Barta's rule for hard-core bosons on the complete graph of five sites

The bonds ⟨ij⟩ are 1–2, 1–3, 1–4, 1–5, 2–3, 2–4, 2–5, 3–4, 3–5, 4–5. N bosons, at most one to a site, have H = Σ [V nᵢnⱼ + t(bᵢ†bⱼ + bⱼ†bᵢ)]. Does Barta's rule, that E₀ ≥ min Hψ/ψ for positive ψ, apply to the lowest level E₀ of the sector named? Enclose that level.
  (a) N = 3; t = 2; V = 3; even under the site swap (1 2)(3 4) and even under the site swap (1 3)(2 4)
  (b) N = 3; t = 1; V = 4; even under the site swap (1 2)(3 4) and even under the site swap (1 3)(2 4)
  (c) N = 3; t = 1; V = 1; even under the site swap (1 2)(3 4) and even under the site swap (1 3)(2 4)

(a) The amplitudes (with their weights) are ψ₁ on 11100 (4), ψ₂ on 11001 (2), ψ₃ on 10101 (2), ψ₄ on 10011 (2). The weight w counts the configurations that share an amplitude, up to a sign. H is symmetric for the squared norm Σ wψ², and ⟨H⟩ = Σ wψ(Hψ)/Σ wψ². Now
  (Hψ)₁ = 15ψ₁ + 2ψ₂ + 2ψ₃ + 2ψ₄
  (Hψ)₂ = 4ψ₁ + 9ψ₂ + 4ψ₃ + 4ψ₄
  (Hψ)₃ = 4ψ₁ + 4ψ₂ + 9ψ₃ + 4ψ₄
  (Hψ)₄ = 4ψ₁ + 4ψ₂ + 4ψ₃ + 9ψ₄
The rule needs every off-diagonal element of H to be negative or zero. Around ψ₂ → ψ₁ → ψ₃ → ψ₂ the elements are 4, 2, 4. An odd number are positive, and changing the signs of amplitudes keeps the elements' product. So they cannot all be made negative, and the rule does not apply.

For an upper bound, ψ = (0, 0, 1, −1) has Hψ = (0, 0, 5, −5) and ⟨H⟩ = (10 + 10)/(2 + 2) = 5. Yet (1, 1, 1, 1) goes to (21, 21, 21, 21), from which the rule would give the false E₀ ≥ 21.

Making every off-diagonal element negative can only lower E₀, as replacing ψ by |ψ| shows, and then the rule holds. That matrix maps (2, 5, 5, 5) to (0, −3, −3, −3), so E₀ ≥ −3/5 = −0.6. Completing squares keeps the signs:
  ⟨ψ|H − 5|ψ⟩ = 8(ψ₁ + ψ₂ + ψ₃ + ψ₄)² + 32ψ₁² ≥ 0,
so E₀ ≥ 5. The bounds meet, so E₀ = 5.

(b) Now
  (Hψ)₁ = 15ψ₁ + ψ₂ + ψ₃ + ψ₄
  (Hψ)₂ = 2ψ₁ + 12ψ₂ + 2ψ₃ + 2ψ₄
  (Hψ)₃ = 2ψ₁ + 2ψ₂ + 12ψ₃ + 2ψ₄
  (Hψ)₄ = 2ψ₁ + 2ψ₂ + 2ψ₃ + 12ψ₄
Around ψ₂ → ψ₁ → ψ₃ → ψ₂ the elements are 2, 1, 2, so again the rule does not apply.

For an upper bound, ψ = (0, 0, −1, 1) has Hψ = (0, 0, −10, 10) and ⟨H⟩ = (20 + 20)/(2 + 2) = 10. Yet (1, 1, 1, 1) goes to (18, 18, 18, 18), from which the rule would give the false E₀ ≥ 18.

With its off-diagonal elements made negative, H maps (2, 5, 5, 5) to (15, 36, 36, 36), so E₀ ≥ 36/5 = 7.2. Better,
  ⟨ψ|H − 10|ψ⟩ = 4(ψ₁ + ψ₂ + ψ₃ + ψ₄)² + 16ψ₁² ≥ 0,
so E₀ ≥ 10. The bounds meet, so E₀ = 10.

(c) Now
  (Hψ)₁ = 6ψ₁ + ψ₂ + ψ₃ + ψ₄
  (Hψ)₂ = 2ψ₁ + 3ψ₂ + 2ψ₃ + 2ψ₄
  (Hψ)₃ = 2ψ₁ + 2ψ₂ + 3ψ₃ + 2ψ₄
  (Hψ)₄ = 2ψ₁ + 2ψ₂ + 2ψ₃ + 3ψ₄
Around ψ₂ → ψ₁ → ψ₃ → ψ₂ the elements are 2, 1, 2, so again the rule does not apply.

For an upper bound, ψ = (0, 1, 0, −1) has Hψ = (0, 1, 0, −1) and ⟨H⟩ = (2 + 2)/(2 + 2) = 1. Yet (1, 1, 1, 1) goes to (9, 9, 9, 9), from which the rule would give the false E₀ ≥ 9.

With its off-diagonal elements made negative, H maps (2, 5, 5, 5) to (−3, −9, −9, −9), so E₀ ≥ −9/5 = −1.8. Better,
  ⟨ψ|H − 1|ψ⟩ = 4(ψ₁ + ψ₂ + ψ₃ + ψ₄)² + 16ψ₁² ≥ 0,
so E₀ ≥ 1. The bounds meet, so E₀ = 1.